Stacking of close-packed layers, with J₁, J₂, J₃, J₄, J₅, K and L

An infinite stack of close-packed layers has each layer in position A, B or C, unlike the one below. Let σᵢ = +1 if the step to layer i is A→B, B→C or C→A, and −1 otherwise. The energy is the sum over i of w = −J₁σᵢ₋₁σᵢ − J₂σᵢ₋₂σᵢ − J₃σᵢ₋₃σᵢ − J₄σᵢ₋₄σᵢ − J₅σᵢ₋₅σᵢ − Kσᵢ₋₄σᵢ₋₃σᵢ₋₁σᵢ − Lσᵢ₋₅σᵢ₋₄σᵢ₋₁σᵢ. Bound the least energy per layer, E₀, over all sequences, for (J₁, J₂, J₃, J₄, J₅, K, L) = (1, 1, −2, −1, −2, −2, −2), (−8, −3, −1, −6, −7, −2, 2) and (2, −2, −1, 1, −1, −1, −2).

Call a layer h if its two neighbours have the same position, and c otherwise. Then σ changes sign exactly at the h layers, so the letters fix every term. A sequence is a walk v → v′ on 16 states, the last four symbols, and w(x) is the cost of appending x. For any function u, u(v′) − u(v) telescopes, so E₀ ≥ min [w + u(v′) − u(v)] over all steps. Any cycle's mean cost is an upper bound, and the best u reaches the minimum mean cycle.

For (1, 1, −2, −1, −2, −2, −2), no step is cheaper than appending h to cchh, so E₀ ≥ 1 − 1 − 2 − 1 − 2 − 2 − 2 = −9. Howard's policy iteration chooses one step p from each state, at first the cheapest. It keeps the best cycle, reroutes the states that miss it, and solves u(v) = w − (cycle mean) + u(v′) along p. The next round takes the steps of least w + u(v′). The table gives each round's p, after rerouting, and its u.

v | w(c) | w(h) | p₁ | u₁ | p₂ | u₂ | p₃ | u₃
cccc | 7 | −7 | h | 0 | h | 0 | h | 0
ccch | −1 | 1 | c | 4 | h | 20/7 | h | 20/7
cchc | −3 | 3 | c | 2 | c | 38/7 | c | 38/7
cchh | 9 | −9 | h | −8 | h | −16/7 | h | −16/7
chcc | −3 | 3 | c | 2 | c | 30/7 | c | 30/7
chch | 1 | −1 | h | 2 | h | 62/7 | h | 62/7
chhc | −1 | 1 | c | 4 | h | 54/7 | c | 52/7
chhh | −1 | 1 | c | −2 | c | 18/7 | c | 18/7
hccc | −1 | 1 | c | 2 | c | 22/7 | c | 22/7
hcch | −1 | 1 | c | 4 | h | 20/7 | h | 20/7
hchc | −3 | 3 | c | 2 | c | 38/7 | c | 38/7
hchh | 1 | −1 | h | 0 | h | 40/7 | h | 40/7
hhcc | −3 | 3 | c | 2 | c | 30/7 | c | 30/7
hhch | −7 | 7 | c | −2 | c | 18/7 | c | 18/7
hhhc | −9 | 9 | c | −4 | c | −4/7 | c | −4/7
hhhh | −1 | 1 | c | −2 | c | 18/7 | c | 18/7

Gaps are relative to the full range of the energy per layer, from the minimum to the maximum mean cycle, 78/7.
Round 1: repeating (hcccc) = 10H gives E₀ ≤ −3. A worst step, ccch → cchh, gives E₀ ≥ 1 − 8 − 4 = −11, a gap of 72%.
Round 2: repeating (hhhcccc) = 14H gives E₀ ≤ −29/7. The worst step, chhc → hhcc, gives E₀ ≥ −1 + 30/7 − 54/7 = −31/7, a gap of 2.6%.
Round 3: repeating (hhhcccc) = 14H gives E₀ ≤ −29/7. Take u = u₃. Then no excess Δ = w + u(v′) − u(v) + 29/7 is negative:

v | u | Δ(c) | Δ(h)
cccc | 0 | 78/7 | 0
ccch | 20/7 | 40/7 | 0
cchc | 38/7 | 0 | 74/7
cchh | −16/7 | 160/7 | 0
chcc | 30/7 | 0 | 40/7
chch | 62/7 | 12/7 | 0
chhc | 52/7 | 0 | 2/7
chhh | 18/7 | 0 | 36/7
hccc | 22/7 | 0 | 34/7
hcch | 20/7 | 40/7 | 0
hchc | 38/7 | 0 | 74/7
hchh | 40/7 | 48/7 | 0
hhcc | 30/7 | 0 | 40/7
hhch | 18/7 | 0 | 100/7
hhhc | −4/7 | 0 | 114/7
hhhh | 18/7 | 0 | 36/7

Δ vanishes along chhh → hhhc → hhcc → hccc → cccc → ccch → cchh → chhh, which repeats (cccchhh), the polytype 14H with layers ABCABCBCBACBAB, so E₀ = (J₄ + 3J₅ + 5K + 5L − J₁ − 3J₂ − J₃)/7 = −29/7. No other cycle ties. A cheapest fault, …(cccchhh) ccchhh (cccchhh)…, pays 34/7 on hccc → ccch. Now vary J₄ alone. As E₀ is concave, certificates at the crossings and limits (not shown) prove the whole table.

a ground state | E₀ | range
(ccch) = 8H | (2J₄ − 1)/2 | J₄ ≤ −19/4
(cccch) = 10H | (3J₄ − 12)/5 | −19/4 ≤ J₄ ≤ −7/2
(cccchhh) = 14H | (J₄ − 28)/7 | −7/2 ≤ J₄ ≤ 7/3
(cchhh) = 10H | (−16 − J₄)/5 | 7/3 ≤ J₄ ≤ 4
(h) = 2H | −J₄ | J₄ ≥ 4

For (−8, −3, −1, −6, −7, −2, 2), no step is cheaper than appending h to cccc, so E₀ ≥ −8 − 3 − 1 − 6 − 7 − 2 + 2 = −25.

v | w(c) | w(h) | p₁ | u₁ | p₂ | u₂ | p₃ | u₃
cccc | 25 | −25 | h | −17 | h | −2 | h | −4
ccch | −9 | 9 | c | 0 | c | 14 | h | 12
cchc | −3 | 3 | c | 1 | c | 14 | h | 12
cchh | 19 | −19 | h | 15 | h | −6 | h | −6
chcc | −5 | 5 | c | −4 | h | 8 | h | 8
chch | 13 | −13 | h | 20 | h | 0 | h | 0
chhc | 19 | −19 | h | 19 | h | −4 | h | −4
chhh | −11 | 11 | c | 26 | c | 4 | c | 4
hccc | 15 | −15 | h | −7 | h | 8 | h | 6
hcch | 9 | −9 | c | 18 | h | −6 | h | −6
hchc | 15 | −15 | c | 19 | h | −6 | h | −6
hchh | 9 | −9 | h | 25 | h | 4 | h | 4
hhcc | 13 | −13 | c | 14 | h | −10 | h | −10
hhch | 3 | −3 | c | 30 | c | 6 | c | 6
hhhc | 9 | −9 | h | 29 | h | 6 | h | 6
hhhh | 7 | −7 | c | 44 | c | 22 | c | 22

Gaps are relative to the full range, 34.
Round 1: repeating (ccch) = 8H gives E₀ ≤ −8. The worst step, hchc → chch, gives E₀ ≥ −15 + 20 − 19 = −14, a gap of 18%.
Round 2: repeating (hhchch) = 6H gives E₀ ≤ −9. A worst step, ccch → cchh, gives E₀ ≥ 9 − 6 − 14 = −11, a gap of 5.9%.
Round 3: repeating (hhchch) = 6H gives E₀ ≤ −9. Take u = u₃. Then no excess Δ = w + u(v′) − u(v) + 9 is negative:

v | u | Δ(c) | Δ(h)
cccc | −4 | 34 | 0
ccch | 12 | 0 | 0
cchc | 12 | 2 | 0
cchh | −6 | 30 | 0
chcc | 8 | 2 | 0
chch | 0 | 16 | 0
chhc | −4 | 22 | 0
chhh | 4 | 0 | 38
hccc | 6 | 14 | 0
hcch | −6 | 36 | 0
hchc | −6 | 38 | 0
hchh | 4 | 10 | 0
hhcc | −10 | 38 | 0
hhch | 6 | 0 | 4
hhhc | 6 | 2 | 0
hhhh | 22 | 0 | 2

Δ vanishes along chhh → hhhc → hhch → hchc → chch → hchh → chhh, which repeats (chchhh), the polytype 6H with layers ABCBAB, so E₀ = (J₁ + J₂ − J₃ + J₄ + J₅ + K − L)/3 = −9. No other cycle ties. A cheapest fault, …(chchhh) cchhh (chchhh)…, pays 2 on hhhc → hhcc. Now vary J₃ alone.

a ground state | E₀ | range
(h) = 2H | J₃ − 6 | J₃ ≤ −3
(cchhh) = 10H | (J₃ − 42)/5 | −3 ≤ J₃ ≤ −7/4
(chchhh) = 6H | (−28 − J₃)/3 | −7/4 ≤ J₃ ≤ 5
(chhh) = 8H | (−17 − J₃)/2 | 5 ≤ J₃ ≤ 19/3
(chh) = 9R | (−16 − 3J₃)/3 | J₃ ≥ 19/3

For (2, −2, −1, 1, −1, −1, −2), no step is cheaper than appending c to hhch, so E₀ ≥ −2 − 2 − 1 − 1 − 1 − 1 − 2 = −10.

v | w(c) | w(h) | p₁ | u₁ | p₂ | u₂ | p₃ | u₃
cccc | 4 | −4 | h | −6/5 | h | −6/5 | h | −1
ccch | −2 | 2 | c | 2/5 | c | 2/5 | c | 1/2
cchc | 2 | −2 | h | 0 | h | 0 | h | 0
cchh | 0 | 0 | c | 32/5 | h | 0 | c | −1
chcc | 2 | −2 | h | −6/5 | h | −6/5 | h | −1
chch | −4 | 4 | c | −2/5 | c | −2/5 | h | −1/2
chhc | 0 | 0 | c | 4 | h | −4 | h | −7/2
chhh | −2 | 2 | c | −8/5 | c | −12/5 | c | −2
hccc | −2 | 2 | c | −4/5 | c | −4/5 | c | −1/2
hcch | −4 | 4 | c | −8/5 | c | −8/5 | c | −3/2
hchc | 0 | 0 | c | 6/5 | c | 6/5 | c | 3/2
hchh | −6 | 6 | c | 2/5 | c | −38/5 | c | −7
hhcc | 0 | 0 | c | 8/5 | h | 4/5 | h | 1
hhch | −10 | 10 | c | −32/5 | c | −32/5 | c | −6
hhhc | −6 | 6 | c | −2 | c | −14/5 | c | −5/2
hhhh | −4 | 4 | c | −18/5 | c | −22/5 | c | −4

Gaps are relative to the full range, 15/2.
Round 1: repeating (hcchc) = 15R gives E₀ ≤ −12/5. The worst step, chhc → hhch, gives E₀ ≥ −32/5 − 4 = −52/5, a gap of 107%.
Round 2: repeating (hcchc) = 15R gives E₀ ≤ −12/5. The worst step, cchh → chhc, gives E₀ ≥ −4, a gap of 21%.
Round 3: repeating (hhchcchc) = 8H gives E₀ ≤ −5/2. Take u = u₃. Then no excess Δ = w + u(v′) − u(v) + 5/2 is negative:

v | u | Δ(c) | Δ(h)
cccc | −1 | 13/2 | 0
ccch | 1/2 | 0 | 3
cchc | 0 | 7/2 | 0
cchh | −1 | 0 | 3/2
chcc | −1 | 5 | 0
chch | −1/2 | 1/2 | 0
chhc | −7/2 | 7 | 0
chhh | −2 | 0 | 5/2
hccc | −1/2 | 0 | 11/2
hcch | −3/2 | 0 | 7
hchc | 3/2 | 0 | 1/2
hchh | −7 | 0 | 27/2
hhcc | 1 | 1 | 0
hhch | −6 | 0 | 23/2
hhhc | −5/2 | 0 | 5
hhhh | −4 | 0 | 13/2

Δ vanishes along hhch → hchc → chcc → hcch → cchc → chch → hchh → chhc → hhch, which repeats (cchchhch), the polytype 8H with layers ABCACBCB, so E₀ = (J₂ − K + 2L)/2 = −5/2. No other cycle ties. A cheapest fault, …(cchchhch) chhch (cchchhch)…, pays 1/2 on hchc → chch. Now vary J₂ alone.

a ground state | E₀ | range
(ch) = 4H | J₂ | J₂ ≤ −3
(cchchhch) = 8H | (J₂ − 3)/2 | −3 ≤ J₂ ≤ −15/13
(cccchhh) = 14H | (−18 − 3J₂)/7 | −15/13 ≤ J₂ ≤ 1
(cccchhhh) = 24R | (−5 − J₂)/2 | 1 ≤ J₂ ≤ 9
(c) = 3C | 2 − J₂ | J₂ ≥ 9